Delsarte–Yudin bounds for 104 axes on ℝP³ with the logarithmic repulsion −ln r

N = 104 undirected axes in ℝ⁴ act as classical particles. Two at an angle θ have the distance r = sin θ. (As unit quaternions they are orientations of a rigid body, and θ is half the rotation angle.) The energy E sums −ln r over all 5356 pairs, and E₀ is its minimum.

Bounds are rounded outwards (lower ones down, upper ones up). Gaps come from the printed bounds, and shares of the gap are rounded so that they add up.

With t = cos²θ, a pair has f(t) = −½ ln(1 − t). The zonal polynomials of ℝP³ are P₁ = (4t − 1)/3, P₂ = (16t² − 12t + 1)/5, P₃ = (64t³ − 80t² + 24t − 1)/7, P₄ = (256t⁴ − 448t³ + 240t² − 40t + 1)/9, P₅ = (1024t⁵ − 2304t⁴ + 1792t³ − 560t² + 60t − 1)/11, … By the addition theorem, each structure factor S_k = 1 + (1/52) Σ_pairs P_k(t) is a sum of squares. For h = Σ c_k P_k,
E = 5408 c₀ − 52 h(1) + Σ_pairs (f − h) + 52 Σ_(k≥1) c_k S_k,
so E₀ ≥ 5408 c₀ − 52 h(1) if h ≤ f and c₁, c₂, … ≥ 0.

Where should h touch f? The uniform moments are ⟨t^j⟩ = 1/4, 1/8, 5/64, 7/128, 21/512, 33/1024, 429/16384, … If S₁ to S_m vanished, a particle's 103 partners would have Σ t^j = 104⟨t^j⟩ − 1 = 25, 12, 57/8, 75/16, 209/64, 301/128, 3529/2048, … up to j = m. Rule m, the Gauss or Radau quadrature for these sums, puts w partners at each root t of a polynomial. As f's derivatives are nonnegative, its Hermite interpolant there is an h ≤ f. Each has c_k ≥ 0, and proves E₀ ≥ 52 Σ w f. The last column is the rule's own 1 + Σ w P_(m+1)(t), which no real configuration can make negative. All entries are calculated from the unrounded t and w.
m | polynomial | t (w) | f(t) | lower bound | S_(m+1)
1 | 103t − 25 | 0.243 (103) | 0.1390 | 744 | −19
2 | t(25t − 12) | 0 (50.92), 12/25 (52.08) | 0, 0.3270 | 885.5 | −12
3 | 376t² − 267t + 21 | 0.090 (73.33), 0.620 (29.67) | 0.04720, 0.4838 | 926.3 | −8.5
4 | t(56t² − 52t + 9) | 0 (33.22), 0.230 (50.68), 0.698 (19.1) | 0, 0.1307, 0.5995 | 939.84 | −5.4
5 | 552t³ − 620t² + 165t − 6 | 0.043 (52.92), 0.342 (35.95), 0.738 (14.13) | 0.02201, 0.2092, 0.6701 | 943.96 | −2.3
6 | t(96t³ − 120t² + 40t − 3) | 0 (21.67), 0.106 (40.03), 0.394 (28.7), 3/4 (12.61) | 0, 0.05584, 0.2507, 0.6931 | 944.705 | 2.3
At m = 7, 640t⁴ − 616t³ + 60t² + 35t − 2 has a root outside (0, 1). Rule 6 has S₈ = 6.1, S₉ = −4.9, S₁₀ = 2.2, S₁₁ = 0.67, S₁₂ = 1.2.

For an explicit h of degree 4, round the nodes to 0, 0.2, 0.2, 0.7, 0.7 (doubled where h is tangent). Calculated unrounded and shown to 6 decimals, f's divided differences are
order 0: 0, 0.111572, 0.111572, 0.601986, 0.601986
order 1: 0.557859, 0.625, 0.980829, 1.666667
order 2: 0.335706, 0.711659, 1.371675
order 3: 0.537076, 1.320033
order 4: 1.11851
h = 0.557859t + 0.335706t(t − 0.2) + 0.537076t(t − 0.2)² + 1.11851t(t − 0.2)²(t − 0.7)
= 0.480882t + 0.478799t² − 0.693286t³ + 1.11851t⁴
= 0.187076 + 0.704517 P₁ + 0.315728 P₂ + 0.138262 P₃ + 0.039323 P₄.
Here f − h = t(t − 0.2)²(t − 0.7)² f⁽⁵⁾(ξ)/120 ≥ 0, h(1) = 1.384906 and E₀ ≥ 939.6.

Rule 6 violates S₉ ≥ 0. Linear programs go further, with h ≤ f proved in interval arithmetic.
degree | k > 6 held at S_k ≈ 0 | nearest shells t (w) with w ≥ 0.01, uncertified | lower bound | next S_k ≤ −0.002 (k ≤ 22) | seconds
9 | 9 | 0.149 (29.89), 0.41 (25.92), 0.752 (12.35) | 944.774 | S₁₀ = −3.2 | 0.07
10 | 9, 10 | 0.232 (20.51), 0.435 (20.74), 0.754 (12.05) | 944.834 | S₁₁ = −1.4 | 0.07
11 | 9, 10, 11 | 0.283 (19.17), 0.454 (16.61), 0.755 (11.9) | 944.856 | S₁₄ = −1.7 | 0.07
14 | 9, 10, 11, 14 | 0.292 (18.77), 0.457 (15.95), 0.755 (11.88) | 944.858 | S₁₇ = −1.6 | 0.08
22 | 9, 10, 11, 14, 17, 22 | 0.295 (18.49), 0.457 (15.74), 0.755 (11.88) | 944.859 | – | 0.1

The best of 962 numerical descents has, numerically, 54 kinds of site, with t from 9×10⁻⁸ to 0.810. Its verified energy gives 944.859 ≤ E₀ ≤ 945.133. Random positions average 1034.50, so the correlation energy (the amount that the upper bound saves) is 89.37. Relative to the correlation energy, the gap is 225% at degree 1, 67% at 2, 21% at 3, 5.9% at 4, 1.3% at 5, 0.48% at 6, 0.40% at 9, 0.33% at 10, 0.31% at 11, 0.31% at 14 and 0.31% at 22.

Of the remaining gap of 0.274, Σ (f − h) supplies 48.9% (all shares are uncertified, and from unrounded values). Here the trial's pairs are assigned to the relaxed optimum's nearest shell in t:
r | partners, relaxed | partners, trial | share of gap
0.495 | 11.9 | 12.5 | 43.9%
0.737 | 15.7 | 14.46 | 4.4%
0.839 | 18.5 | 19.81 | 0.5%
0.937 | 18.7 | 13.56 | 0.1%
0.973 | 17.0 | 21.56 | under 0.1%
0.995 | 18.5 | 14.44 | under 0.1%
1.000 | 2.61 | 6.67 | under 0.1%
The S_k supply 51.1%, with 13.5% from those that the next table leaves out. Forbidding P_k at degree 22 adds the last column to the relative gap. A 0 means zero within the solvers' tolerance.
k | c_k | relaxed S_k | trial S_k | share of gap | loss
1 | 0.724 | 0 | 1.2×10⁻⁶ | under 0.1% | 864%
2 | 0.353 | 0 | 4.3×10⁻⁵ | 0.3% | 187%
4 | 0.0912 | 0 | 0.0015 | 2.6% | 18%
5 | 0.0353 | 0 | 0.013 | 8.5% | 5.2%
6 | 0.00836 | 0 | 0.11 | 16.9% | 0.61%
7 | 0 | 3.4 | 3.7 | 0% | 0
8 | 0 | 2.4 | 1.3 | 0% | 0
9 | 0.00123 | 0 | 0.40 | 9.3% | 0.14%

No slack term can exceed the gap, so a ground state has every r ≥ 0.18 (by interval bounds on the last f − h; the trial's least is 0.436) and S₁ ≤ 0.274/(52c₁) ≤ 0.0073.